Ising model on the 1/5-depleted square lattice, with J₁, J₁′, Y and h

The infinite 1/5-depleted square lattice consists of the integer points (x, y) with x + 2y not divisible by 5, with metric R² = x² + y². Each site has a spin σ = ±1, and H = Σ J σᵢσⱼ + Σ Y σᵢσⱼσₖσₗ − Σ h σᵢ, counting each pair once, with couplings labelled by symmetry class. Y acts on every image of the square (1,0), (2,0), (1,1), (2,1) (1/4 per site).

class | R² | example | pairs per site
1 | 1 | (1,0) to (2,0) | 1
1′ | 1 | (0,1) to (1,1) | 1/2

Bound the ground-state energy per site, E₀, for (J₁, J₁′, Y, h) = (−12, 3, 1, 1), (4, −2, 1, 1) and (4, 3, 1, 1).

With spatial averages M = ⟨σ⟩, C = ⟨σᵢσⱼ⟩ and U = ⟨σᵢσⱼσₖσₗ⟩, the energy per site is E = J₁C₁ + (1/2)J₁′C₁′ + (1/4)YU − hM. An inequality that holds in every state of a small cluster can be averaged over all the cluster's symmetry images. That makes it a linear constraint on these moments in any configuration, periodic or not. Below, a, b, c, … are the values on a cluster's sites, in order, and brackets give the classes of their pairs. Each step adds a constraint that the last optimum violates, and minimizes E again. The steps were picked from a wider search, with the final certificate known.

For (−12, 3, 1, 1), E = −M − 12C₁ + (3/2)C₁′ + (1/4)U. Term by term, E ≥ −59/4 at the moments (M, C₁, C₁′, U) = (1, 1, −1, −1).
On the pair a (0,1), b (1,1) [in class 1′], L₁ = ⟨(1−a)(1−b)⟩ = 1 − 2M + C₁′ ≥ 0. It was −2 at the last optimum; now linear programming gives E ≥ −55/4 at (0, 1, −1, −1).
On the square a (1,0), b (2,0), c (1,1), d (2,1), add these lines, whose means follow the arrows:
  −(ab + ac + bd + cd) → −4C₁
  2abcd → 2U
Over 2⁴ states the least sum is −2, so L₂ = 1 − 2C₁ + U ≥ 0. It was −2; now E ≥ −53/4 at (0, 1, −1, 1).
The certificate is E + 53/4 = (1/2)L₁ + (1/4)L₂ + (23/2)(1 − C₁) + (1 + C₁′), in which no term is negative. From above, a search of periodic cells suggests σ = −1 only where 3x + y ≡ 1, 2, 8, 9 mod 10 (8-site cell). Per cell 0 of 8 and 4 of 4 pairs are antiparallel, which matches the optimum, so E₀ = −53/4.
Relative to the ordering energy (a uniformly random configuration’s energy minus this one’s), 53/4, the gap went 11%, 3.8%, 0, and dropping one constraint reopens it to 7.5% (L₁) or 3.8% (L₂). For general couplings the multipliers are h/2 on L₁, Y/4 on L₂, (−2J₁ − Y)/2 on (1 − C₁) and (J₁′ − h)/2 on (1 + C₁′). Varying h alone, the proof holds for 0 ≤ h ≤ 3. Above 3 the structure is beaten by σ = +1 everywhere, with moments (1, 1, 1, 1).

For (4, −2, 1, 1), E = −M + 4C₁ − C₁′ + (1/4)U. With L₁ and L₂, E ≥ −25/4 at (1, −1, 1, −1).
On (1,0), (2,0) [in class 1], L₃ = ⟨(1−a)(1−b)⟩ = 1 − 2M + C₁ ≥ 0. It was −2; now E ≥ −21/4 at (0, −1, 1, −1).
On the sites of L₂, add:
  ab + ac + bd + cd → 4C₁
  2abcd → 2U
Over 2⁴ states the least sum is −2, so L₄ = 1 + 2C₁ + U ≥ 0. It was −2; now E ≥ −19/4 at (0, −1, 1, 1).
The certificate is E + 19/4 = (1/2)L₃ + (1/4)L₄ + 3(1 + C₁) + (1 − C₁′). Take σ = −1 only where 2x − y ≡ 2, 3 mod 5 (4-site cell). Per cell 4 of 4 and 0 of 2 pairs are antiparallel, which matches the optimum, so E₀ = −19/4.
Relative to the ordering energy, 19/4, the gap went 32%, 11%, 0, and dropping one constraint reopens it to 21% (L₃) or 11% (L₄). For general couplings the multipliers are h/2 on L₃, Y/4 on L₄, (2J₁ − Y − h)/2 on (1 + C₁) and −J₁′/2 on (1 − C₁′). Varying J₁′ alone, the proof holds for J₁′ ≤ 0. Above 0 the structure is beaten by σ = −1 only where x + y ≡ 0 mod 2 (8-site cell), with moments (0, −1, −1, 1).

For (4, 3, 1, 1), E = −M + 4C₁ + (3/2)C₁′ + (1/4)U. With L₁ to L₄, E ≥ −21/4 at (0, −1, −1, 1).
The certificate is E + 21/4 = (1/2)L₁ + (1/4)L₄ + (7/2)(1 + C₁) + (1 + C₁′). Take σ = −1 only where x + y ≡ 0 mod 2 (8-site cell). Per cell 8 of 8 and 4 of 4 pairs are antiparallel, which matches the optimum, so E₀ = −21/4.
Relative to the ordering energy, 21/4, dropping one constraint reopens the gap to 9.5% (L₄). Dropping just L₁ costs nothing. The simpler choice of σ = −1 only where 2x − y ≡ 2, 3 mod 5 (4-site cell) has moments (0, −1, 1, 1), so the certificate's nonzero terms are L₁ = 2 and 1 + C₁′ = 2, and it lies (1/2)·2 + 2 = 3 above the lower bound.

The searches whose results were kept took 0.2 s.